Error bounds on the spatial extent of oxamide

Oxamide, C₂H₄N₂O₂, is the planar all-trans zigzag NH₂–C(O)–C(O)–NH₂, numbered 1 to 4 in that order, with O5 on C2 and O6 on C3. Its chain bonds lie in the yz plane at ±30° to +y, with the even atoms towards +z, and all its angles are 120°. Its bonds, and their symmetric copies, are N1–C2 = 1.35, C2–C3 = 1.52, C2–O5 = 1.23 and N–H = 1.01 Å. Ĥ is the Coulomb Hamiltonian of 8 π electrons (38 more are frozen) in 6 orbitals: π₁² π₂² π₃² π₄² of Hartree–Fock (RHF) in cc-pVDZ, and the 2 virtual π combinations closest to the STO-3G space. Its rounded integrals define a finite-basis problem, not the continuum one. Energies are in mEh, with totals counted from E(RHF) = −336.749 Eh. The Fock levels are π₁ −614 (23% each on C2 and C3), π₂ −546 (18% each on O5 and O6), π₃ −424 (28% each on N1 and N4), π₄ −412 (31% each on N1 and N4), π₅ 181 (27% each on C2 and C3) and π₆ 363 (35% each on C2 and C3). Percentages are uncertified weights of orbitals on atoms and, below, of vectors in excitations i → a of the RHF determinant (only the largest are listed).

ψ is the lowest of 57 ¹Ag states (in C₂h), and A is the spatial extent, Σr² over the 8 active electrons, about the centre of nuclear charge (in a₀²). Operators are projected on these states. Enclose ⟨A⟩ in ψ from the means E, a and standard deviations σ, Δ of Ĥ, A in trial states φ: Ritz vectors in the Hartree–Fock determinant's Krylov spaces. A sharp floor under the second level may be used. Bounds are rounded outwards. Widths are taken from the printed bounds; other table entries, intermediate steps and diagnostics use unrounded values.

As an exception, ratios quoted in the text come from the printed numbers. Bounds on sin θ and the margin after ± are rounded up, and the worst-case cos θ down.

The one-electron matrix of A has the rounded eigenvalues 4.8, 4.98, 12.53, 12.54, 14.96, 14.98. Filling the unrounded ones from either end with 4 pairs gives A₋ = 69.6 ≤ A ≤ A₊ = 110.1. Shell by shell, RHF gives 2×9.939 (π₁) + 2×11.536 (π₂) + 2×13.825 (π₃) + 2×14.086 (π₄) ≈ 98.77. The determinant's Δ² = 2×4.19² (π₁ → π₅) + 2×3.70² (π₂ → π₆) + … ≈ 7.92², and its σ² = 213² is 24% π₁ π₂ → π₅ π₆, 19% π₃ π₄ → π₅ π₆ and 9.1% π₁² → π₅². The second ¹Ag level (84% π₄ → π₅), rounded down, is β = 311. A verified Cholesky factorization of Ĥ − β plus a rank-one term proves that only ψ lies below it (this step needs the whole matrix, and is not timed below).

Write ψ = φ cos θ + χ sin θ, with χ ⊥ φ. Any admixture of levels above β adds to the spread of φ's energy, so (Temple, Eckart) tan θ ≤ σ/(β − E), which for Krylov 2 is 63.87/(311 + 40.9): at worst, sin θ = 0.1786 and cos θ = 0.9839. If B ⪰ 0 has mean b in φ, Cauchy–Schwarz gives ⟨B⟩ ≥ ⟨ψ|B|φ⟩²/b ≥ (b cos θ − Δ sin θ)²/b for a positive bracket (Weinhold). Here a = 98.51 and Δ = 7.152. For B = A − 69.6 the bracket is 28.91×0.9839 − 7.152×0.1786 = 27.17, so ⟨A⟩ ≥ 69.6 + 27.17²/28.91 ≈ 95.1. For B = 110.1 − A the bracket is 11.59×0.9839 − 7.152×0.1786 = 10.13, so ⟨A⟩ ≤ 110.1 − 10.13²/11.59 ≈ 101.3. Without Δ, the bound a ± (A₊ − A₋) sin θ = 98.51 ± 7.24 is 2.3 times as wide.

The same steps for each trial state, with the milliseconds taken to find it, give:
φ | dimension | ms | E | σ | a | Δ | sin θ ≤ | lower | upper
RHF | 1 | <0.1 | 0.0 | 213 | 98.77 | 7.92 | 0.565 | 82.7 | 108.0
Krylov 2 | 2 | 0.2 | −40.9 | 63.9 | 98.51 | 7.15 | 0.179 | 95.1 | 101.3
Krylov 4 | 4 | 0.2 | −44.7 | 16.2 | 97.90 | 7.25 | 0.0454 | 97.1 | 98.6
Krylov 6 | 6 | 0.4 | −45.0 | 2.91 | 97.78 | 7.26 | 0.00818 | 97.66 | 97.91
Krylov 8 | 8 | 0.4 | −45.0 | 0.985 | 97.810 | 7.24 | 0.00277 | 97.769 | 97.850
Krylov 12 | 12 | 0.6 | −45.0 | 0.0226 | 97.8144 | 7.24 | 6.35×10⁻⁵ | 97.8134 | 97.8154

The RHF value, 98.77224, is first excluded by Krylov 4, and Krylov 12 proves that correlation in this space lowers ⟨A⟩ by 0.9568 to 0.9589 a₀². The width at Krylov 12 is 0.21% of 0.958, the distance from RHF's 98.772 to the uncertified true 97.814.

Diagonalization (uncertified) gives E₀ = −44.98 and ⟨A⟩ = 97.81435, and locates the slack. For some of the trial states, the table compares the bound on sin θ that an exact E₀ would allow with the true value, and then shows what the error χ is made of and how much it changes ⟨A⟩:
φ | E − E₀ | Eckart's √((E − E₀)/(β − E₀)) | true sin θ | χ | unsigned cosine of χ and (A − a)φ | linear term, sin 2θ ⟨χ, Aφ⟩ | ⟨A⟩ − a
Krylov 2 | 4.0 | 0.11 | 0.078 | 58% singles | 0.61 | −0.67 | −0.70
Krylov 4 | 0.26 | 0.028 | 0.020 | 84% singles | 0.29 | −0.085 | −0.087
Krylov 6 | 0.014 | 0.0063 | 0.0056 | 79% singles | 0.41 | 0.033 | 0.033
Krylov 8 | 0.00075 | 0.0015 | 0.00097 | 60% singles | 0.34 | 0.0048 | 0.0048

At Krylov 4, the bound on sin θ is 2.3 times the truth: it allows for an error only 356 above E₀, while the root-mean-square excitation is 799.

With Krylov 12's sin θ ≤ 6.35×10⁻⁵, other observables are bounded too:
observable | range | RHF | a | Δ | lower | upper
number of promoted electrons, the total occupation of the orbitals that RHF leaves empty | [0, 4] | 0 | 0.09402 | 0.423 | 0.09396 | 0.09408
occupation of π₅, the number of electrons in that orbital | [0, 2] | 0 | 0.059636 | 0.305 | 0.059597 | 0.059675

Varying C2–C3, with new orbitals, Krylov 12 gives:
C2–C3 | β − E | σ | sin θ ≤ | range | a | Δ | lower | upper
1.30 Å | 317 | 0.0466 | 0.000147 | [63.2, 101.7] | 89.6677 | 6.73 | 89.6656 | 89.6697
1.52 Å | 356 | 0.0226 | 6.35×10⁻⁵ | [69.6, 110.1] | 97.8144 | 7.24 | 97.8134 | 97.8154
1.70 Å | 376 | 0.0155 | 4.11×10⁻⁵ | [75.3, 117.5] | 104.9020 | 7.63 | 104.9013 | 104.9026
1.80 Å | 385 | 0.0132 | 3.43×10⁻⁵ | [78.7, 121.8] | 109.0248 | 7.84 | 109.0242 | 109.0254

So ⟨A⟩ rises at each step from 1.30 Å to 1.80 Å.